Certifying the spin gap of a ring of 8 sites in the Hubbard model

The eight sites have one orbital each, and the eight bonds are 1–2–…–8 and 1–8. The Hamiltonian is H = −t Σ hᵢⱼ + U Σ nᵢ↑nᵢ↓, where hᵢⱼ = Σσ (c†ᵢσ cⱼσ + h.c.) hops along a bond. Here t = 1 and U = 6, so energies are in units of t.

For seven electrons in this finite lattice model, E(S) is the lowest energy with total spin S. Which spin lies lowest, and by how much?

Bounds are rounded outwards (lower ones down, upper ones up, after a tiny safety margin that can shift even round values). Gaps and percentages come from the rounded numbers.

The one-electron levels are ±2, ±1.414 (twice) and 0 (twice), so seven free electrons leave an open shell, with one in the two orbitals at 0. That level is spanned by |1⟩ − |3⟩ + |5⟩ − |7⟩ and |2⟩ − |4⟩ + |6⟩ − |8⟩, which share no site.

S | multiplets | free electrons | E(S) ≤ (numerical eigenvector)
1/2 | 2,352 | −9.66 | −4.656
3/2 | 1,344 | −8.24 | −4.109
5/2 | 216 | −5.41 | −3.013
7/2 | 8 | −2.00 | −1.999

The trial states suggest Δ = E(3/2) − E(1/2) ≈ 0.547, but a positive lower bound on Δ needs a lower bound on E(3/2) above −4.656. We minimize ⟨H⟩ over moments for which ⟨A†B⟩ is a positive semidefinite matrix, and verify the dual solution in interval arithmetic. The sector enters as ⟨A†Z⟩ = 0 for Z = Σnᵢ − 7 and the total Sᶻ − S and S⁺, which annihilate a multiplet's top state. Operators that lead to an impossible sector are set to annihilate the state. Moments are averaged over the 16 permutations of the sites that preserve H. Rung 0 draws A and B from 1, cᵢσ, nᵢ, nᵢ↑nᵢ↓, cᵢ↑cᵢ↓ and the spins Sᵢ, and each later rung adds a family, all together with adjoints, spin-rotated images and i ↔ j.

rung | added | moments | seconds | E(1/2) ≥ | E(3/2) ≥ | Δ ≥ | Δ ≤
0 | – | 43 and 43 | 0.1 | −9.657 | −8.243 | −3.587 | 5.548
1 | nᵢ↓cᵢ↑ on the 8 sites | 59 and 59 | 0.1 | −5.946 | −5.410 | −0.754 | 1.837
2 | Sᶻᵢcⱼ↑ + S⁻ᵢcⱼ↓ on the 8 bonds | 106 and 106 | 0.2 | −5.329 | −4.739 | −0.083 | 1.220
3 | Sᶻᵢcₖ↑ + S⁻ᵢcₖ↓ on the 8 pairs i, k two bonds apart | 181 and 181 | 0.5 | −5.204 | −4.677 | −0.021 | 1.095
4 | three-site density matrices, ρ ⪰ 0 on the 8 connected triples | 255 and 255 | 0.6 | −5.028 | −4.413 | 0.243 | 0.919
5 | Sᶻᵢ(nⱼ↓ − ½)cⱼ↑ + S⁻ᵢ(nⱼ↑ − ½)cⱼ↓ on the 8 bonds | 327 and 327 | 0.9 | −4.928 | −4.301 | 0.355 | 0.819
6 | nᵢcⱼ↑ on the 8 bonds | 420 and 420 | 1.4 | −4.911 | −4.290 | 0.366 | 0.802
7 | c†ᵢσ cⱼσ′ and cᵢσ cⱼσ′ on the 8 bonds | 477 and 477 | 2.3 | −4.911 | −4.290 | 0.366 | 0.802
8 | the spin-½ parts of c†cc, one factor per site, on the 8 connected triples | 897 and 897 | 10 | −4.876 | −4.270 | 0.386 | 0.767

Rung 4 is the first to prove Δ > 0, and the last bracket is 70% as wide as the expected gap. For the other spins, rung 1 without the condition on S⁺ gives E(S) ≥ −4.178 for all S ≥ 5/2. So the ground state is a doublet, and these bounds put every other spin at least 0.386 higher. Here the sectors are small enough for verified Cholesky factorizations of H − E. With the numerical eigenvectors they give −4.6569 ≤ E(1/2) ≤ −4.6568 and −4.1100 ≤ E(3/2) ≤ −4.1099, so 0.5468 ≤ Δ ≤ 0.5470. The differences of each rung's two lower bounds, 0.536, 0.590, 0.527, 0.615, 0.627, 0.621, 0.621 and 0.606 from rung 1 on, are only estimates. At rung 8, a rotation-invariant mixture with only ⟨S²⟩ ≥ 15/4 has 427 moments and gives E(3/2) ≥ −4.810, a loss of 0.540. Keeping Sᶻ = 3/2 but dropping the condition on S⁺ gives −4.270, with no loss at these digits.

Some uncertified moments at rung 8, beside the symmetry-averaged trial states', are:

moment | S = 1/2, optimum | S = 1/2, trial | S = 3/2, optimum | S = 3/2, trial
⟨Sᶻ₁⟩ | 0.062 | 0.062 | 0.188 | 0.188
⟨h₁₂⟩ | 0.881 | 0.855 | 0.756 | 0.730
electrons per orbital at −2.000 | 1.726 | 1.717 | 1.707 | 1.668
electrons per orbital at −1.414 | 1.655 | 1.639 | 1.361 | 1.344
electrons per orbital at 0.000 | 0.652 | 0.617 | 0.898 | 0.927
electrons per orbital at 1.414 | 0.200 | 0.263 | 0.281 | 0.243
electrons per orbital at 2.000 | 0.259 | 0.244 | 0.212 | 0.305

For other values of U the first rungs give these lower bounds on Δ.

U | E(1/2) ≤ | E(3/2) ≤ | difference | rung 1 | rung 2 | rung 3 | rung 4 | rung 5 | rung 6 | rung 7 | rung 8
−8 | −28.073 | −21.768 | 6.305 | 5.056 | 5.446 | 5.538 | 5.755 | 5.863 | 5.938 | 5.962 | 6.041
−2 | −13.168 | −11.083 | 2.085 | 1.648 | 1.746 | 1.783 | 1.879 | 1.912 | 1.958 | 1.959 | 2.008
1 | −8.286 | −7.093 | 1.193 | 0.974 | 1.064 | 1.087 | 1.112 | 1.144 | 1.154 | 1.154 | 1.169
2 | −7.168 | −6.156 | 1.012 | 0.455 | 0.714 | 0.741 | 0.827 | 0.890 | 0.906 | 0.906 | 0.937
4 | −5.597 | −4.863 | 0.734 | −0.306 | 0.206 | 0.248 | 0.436 | 0.534 | 0.549 | 0.549 | 0.579
8 | −4.073 | −3.648 | 0.425 | −1.016 | −0.245 | −0.170 | 0.160 | 0.261 | 0.271 | 0.271 | 0.285
16 | −3.064 | −2.857 | 0.207 | −1.360 | −0.503 | −0.391 | 0.057 | 0.114 | 0.120 | 0.120 | 0.126